Charge transfer with four strictly correlated electrons on 10 sites of a square lattice

A finite lattice model has four electrons, at most one per site. The sites are A (0,0), B (1,0), C (2,0), D (5,0), E (5,1), F (6,1), G (5,2), H (6,2), J (4,3), K (6,3):

  A B C     D
            E F
            G H
          J   K

The Coulomb pair energy 60/r is rounded to w = 60, 42, 30, 27, 21, 20, 19, 17, 15, 15, 14, 13, 12, 12, 11, 10, 10, 9, 9 at squared distances r² = 1, 2, 4, 5, 8, 9, 10, 13, 16, 17, 18, 20, 25, 26, 29, 34, 37, 40, 45. For 0 ≤ x ≤ 0.8 the mean occupations are ρ = A 0.1, B x, C 0.3, D 0.6, E 0.7, F 0.4, G 0.8 − x, H 0.4, J 0.5, K 0.2. A plan is a mixture of configurations (lists of occupied sites) with these means, and V(x) is the least mean repulsion of any plan.

The pair energies are
   B  C  D  E  F  G  H  J  K
A 60 30 12 12 10 11  9 12  9
B    60 15 15 12 13 11 14 10
C       20 19 15 17 13 17 12
D          60 42 30 27 19 19
E             60 60 42 27 27
F                42 60 21 30
G                   60 42 42
H                      27 60
J                         30

Lower bounds. For a potential u on the sites, let c be the least of repulsion minus summed u over the 210 configurations. Averaging over a plan gives V(x) ≥ c + Σ u_i ρ_i(x), a line of slope u_B − u_G. Each u below is optimal at the stated x, and a configuration that attains c is in brackets.
1. At x = 0, u = (0, 7, 17, 78, 126, 88, 119, 87, 49, 53) has c = 185 − 323 = −138 (ADEG) and Σuρ = 340.4 − 112x, so V ≥ 202.4 − 112x.
2. At x = 0.8, u = (0, 35, 44, 54, 80, 57, 51, 44, 20, 20) has c = 125 − 168 = −43 (ACEH) and Σuρ = 196.8 − 16x, so V ≥ 153.8 − 16x.
3. Lines 1 and 2 cross at x ≈ 0.51, where u = (0, 7, 16, 73, 99, 81, 71, 68, 40, 45) has c = 162 − 240 = −78 (ADEH) and Σuρ = 263.3 − 64x, so V ≥ 185.3 − 64x.
4. Lines 1 and 3 cross at x ≈ 0.36, where u = (0, 7, 17, 74, 121, 83, 97, 69, 45, 49) has c = 185 − 292 = −107 (ADEG) and Σuρ = 304.9 − 90x, so V ≥ 197.9 − 90x.
5. Lines 2 and 3 cross at x ≈ 0.66, where u = (0, 8, 17, 54, 80, 57, 51, 44, 20, 20) has c = 125 − 141 = −16 (ACEH) and Σuρ = 188.7 − 43x, so V ≥ 172.7 − 43x.
6. Lines 1 and 4 cross at x ≈ 0.20, where u = (0, 7, 17, 74, 122, 88, 102, 74, 49, 53) has c = 147 − 264 = −117 (ADFG) and Σuρ = 316.4 − 95x, so V ≥ 199.4 − 95x.
7. Lines 3 and 4 cross at x ≈ 0.48, where u = (0, 7, 16, 73, 119, 81, 94, 68, 43, 48) has c = 185 − 286 = −101 (ADEG) and Σuρ = 297.8 − 87x, so V ≥ 196.8 − 87x.
8. Lines 1 and 6 cross at x ≈ 0.18, where u = (0, 7, 17, 74, 122, 84, 115, 83, 49, 49) has c = 185 − 311 = −126 (ADEG) and Σuρ = 328 − 108x, so V ≥ 202 − 108x.

Upper bounds. At both ends, and wherever the highest line changes, a plan attains it:
x = 0: 0.3 DFGJ + 0.2 CEGH + 0.2 DEHJ + 0.1 AEFG + 0.1 CEGK + 0.1 DEGK costs 0.3·196 + 0.2·211 + 0.2·202 + 0.1·195 + 0.1·177 + 0.1·238 = 202.4.
Lines 1 and 8, x = 0.4/4 = 0.1: 0.3 DEHJ + 0.2 CEGK + 0.2 DFGJ + 0.1 AEFG + 0.1 BDFG + 0.1 CEGH costs 0.3·202 + 0.2·177 + 0.2·196 + 0.1·195 + 0.1·154 + 0.1·211 = 191.2.
Lines 8 and 6, x = 2.6/13 = 0.2: 0.3 DEHJ + 0.2 BDFG + 0.2 CEGK + 0.1 AEFG + 0.1 CEHJ + 0.1 DFGJ costs 0.3·202 + 0.2·154 + 0.2·177 + 0.1·195 + 0.1·145 + 0.1·196 = 180.4.
Lines 6 and 4, x = 1.5/5 = 0.3: 0.3 DEHJ + 0.2 BDFG + 0.2 CEGK + 0.1 ADFG + 0.1 BEFJ + 0.1 CEHJ costs 0.3·202 + 0.2·154 + 0.2·177 + 0.1·147 + 0.1·149 + 0.1·145 = 170.9.
Lines 4 and 7, x = 1.1/3 = 11/30: 4/15 BDFG + 7/30 CEHJ + 1/6 DEHJ + 1/15 ADEG + 1/15 BEGK + 1/15 CEFK + 1/15 DEJK + 1/30 ADFG + 1/30 BEFJ costs (4/15)·154 + (7/30)·145 + (1/6)·202 + (1/15)·185 + (1/15)·167 + (1/15)·163 + (1/15)·182 + (1/30)·147 + (1/30)·149 = 164.9.
Lines 7 and 3, x = 11.5/23 = 0.5: 0.3 BDFG + 0.3 CEHJ + 0.1 ADEK + 0.1 BDEK + 0.1 BEFJ + 0.1 DEHJ costs 0.3·154 + 0.3·145 + 0.1·139 + 0.1·146 + 0.1·149 + 0.1·202 = 153.3.
Lines 3 and 5, x = 12.6/21 = 0.6: 0.3 CEHJ + 0.2 BDEK + 0.2 BDFG + 0.1 ADEH + 0.1 BDFJ + 0.1 BEFJ costs 0.3·145 + 0.2·146 + 0.2·154 + 0.1·162 + 0.1·123 + 0.1·149 = 146.9.
Lines 5 and 2, x = 18.9/27 = 0.7: 0.2 BDEK + 0.2 BDFJ + 0.2 CEHJ + 0.1 ACEH + 0.1 BDEH + 0.1 BDFG + 0.1 BEFJ costs 0.2·146 + 0.2·123 + 0.2·145 + 0.1·125 + 0.1·170 + 0.1·154 + 0.1·149 = 142.6.
x = 0.8: 0.3 BDFJ + 0.2 BDEK + 0.1 ACEH + 0.1 BCEH + 0.1 BDEH + 0.1 BEFJ + 0.1 CEHJ costs 0.3·123 + 0.2·146 + 0.1·125 + 0.1·160 + 0.1·170 + 0.1·149 + 0.1·145 = 141.
Mixing neighbouring plans attains it in between, so V is exact throughout. Its greatest sag below its end-to-end chord is 10.73, and relative to that the largest gap was 67% with 2 lines, 31% with 3, 11% with 4, 4.4% with 5, 3.3% with 6 and 2.9% with 7.

At a kink two potentials are optimal, so their difference stops a combination of counts n from fluctuating:
x | slope | in every optimal plan
0.1 | −112 → −108 | n(ABCJ) = 1
0.2 | −108 → −95 | 4n(FK) − 9n(H) − 13n(G) = −9, and also n(GH) = 1
0.3 | −95 → −90 | 5n(FGH) + 4n(JK) + n(E) = 10, and also n(EFGH) = 2
11/30 | −90 → −87 | n(AB) − n(EFJ) − 2n(G) = −2
0.5 | −87 → −64 | 23n(G) + 20n(E) + 3n(JK) = 23, and also n(EG) = 1
0.6 | −64 → −43 | 25n(BC) + 24n(A) + 5n(DE) + 4n(GJ) − n(K) = 34, and also n(ABC) = 1
0.7 | −43 → −16 | n(BC) = 1
For any bias b between −43 and −16, V(x) − bx is least at x = 0.7.